The spin of seven strongly repelling electrons on an eight-dot piece of the triangular lattice

The dots, with one orbital each, lie on a triangular grid:

 1   2   3
   4   5   6
     7   8

The 14 nearest-neighbour bonds are 1–2–3, 4–5–6, 7–8, 1–4, 2–4, 2–5, 3–5, 3–6, 4–7, 5–7, 5–8 and 6–8. The Hamiltonian is H = −t Σ hᵢⱼ + U Σ nᵢ↑nᵢ↓, where hᵢⱼ = Σσ (c†ᵢσ cⱼσ + h.c.) hops along a bond. Here t = −1, so energies are in units of |t|.

This finite Hubbard model holds seven electrons, and E(S) is its lowest energy with total spin S. Which spin does the ground state have at large U, and from which U on can that be proved?

Each U that suffices for the proof is rounded up, as are bounds marked ≤, and any U up to which a trial state wins is rounded down. Ratios and percentages come from the printed numbers.

The one-electron levels are −2, −1.84875, −1.26275, −1, −0.28145, 1, 1.60874 and 3.78422. The fully polarized state fills the lowest seven, for an energy of −3.7842 at any U. There is one hole, and the product of the matrix elements −t is positive around every loop, so Nagaoka's theorem puts that state among the lowest at U = ∞. Let T be the hopping, P project on states with no doubly occupied dot, and Q = 1 − P. At U = ∞ only PTP is left.

S | multiplets in P | in Q | lowest of T | lowest of PTP
1/2 | 112 | 2240 | −11.2230 | −3.5201
3/2 | 112 | 1232 | −10.2417 | −3.6064
5/2 | 48 | 168 | −7.3930 | −3.7240
7/2 | 8 | 0 | −3.7842 | −3.7842

The octet wins at U = ∞, and since that state feels no repulsion, its energy E* ≈ −3.7842 is an upper bound at every U. For another spin, let γ be the height of PTP above E*, and κ the depth of T below E*, so that Q(H − E*)Q ≥ U − κ. With B = QTP, the Schur complement shows that this spin lies above E* once U > κ + ‖B(PTP − E*)⁻¹B†‖, and more crudely once U > κ + ‖B‖²/γ. For S = 5/2 the crude value is about 3.6088 + 17.02/0.0602. Keeping all of QHQ gives the exact U at which the spin passes E*. Each value is rounded up and verified (11 s in all), and covers every larger U.

S | κ | γ | ‖B‖² | U that suffices: crude | with the resolvent | with all of QHQ
1/2 | 7.4388 | 0.2641 | 28.92 | 117 | 47.7 | 39.3
3/2 | 6.4575 | 0.1778 | 25.16 | 148 | 48.6 | 41.1
5/2 | 3.6088 | 0.0602 | 17.02 | 287 | 60.2 | 55.8

So the ground state is an octet for every U ≥ 55.8. The crude test asks for 5.1 times that, and the resolvent for 1.08 times. Trial states show where full polarization fails. Moving the top electron to the lowest orbital with its spin reversed gains 3.6087, and costs U times the double occupancy Σ⟨nᵢ↑⟩⟨nᵢ↓⟩ = 2×0.6906×0.1667 + 2×0.8858×0.1667 + 2×0.7251×0.1667 ≈ 0.767. A Gutzwiller factor g on the doubly occupied amplitudes trades one for the other.

g | ⟨T⟩ − E* ≤ | double occupancy ≤ | beats E* for U <
1 | −3.6087 | 0.76717 | 4.70
0.7 | −3.4521 | 0.61752 | 5.59
0.5 | −2.9849 | 0.45168 | 6.60
0.3 | −1.8890 | 0.22872 | 8.25
0.2 | −1.0357 | 0.11645 | 8.89
0.1 | −0.0406 | 0.03190 | 1.27
0.05 | 0.4643 | 0.00817 | never

The best state with one reversed spin beats E* up to U = 55.7. The threshold for full polarization therefore lies between 55.7 and 55.8. The table's best Gutzwiller state gets to 16% of the latter. Uncertified values of E(S) − E*, for the spins that depend on U, are:

U | S = 1/2 | S = 3/2 | S = 5/2
2 | −4.778 | −4.235 | −2.258
5 | −2.428 | −2.194 | −1.190
10 | −1.086 | −0.935 | −0.540
20 | −0.335 | −0.277 | −0.186
50 | 0.073 | 0.035 | −0.008
100 | 0.171 | 0.109 | 0.028
200 | 0.217 | 0.143 | 0.045

Other electron numbers N < 8 go the same way. Near ties at U = ∞ are left undecided.

N | E* | other S | κ | γ | ‖B‖² | U with the resolvent | with all of QHQ
2 | −3.8488 (S = 1) | 0 | 0.1512 | 0.3135 | 16.46 | 5.3 | 1.29
3 | −5.1519 (S = 1/2) | 3/2 | −0.0404 | 0.0404 | 0.00 | 0 | 0
4 | −6.1115 (S = 2) | 0 | 1.5860 | 0.2315 | 25.07 | 19.3 | 14.8
4 | the same | 1 | 1.0000 | 0.1234 | 18.78 | 20.8 | 16.9
5 | −6.3930 (S = 5/2) | 1/2 | 2.5673 | 0.3531 | 25.65 | 20.3 | 15.3
5 | the same | 3/2 | 1.7185 | 0.1537 | 18.78 | 21 | 16.9
6 | −5.431 (S = 1 or 2, within 0.01) | – | – | – | – | – | –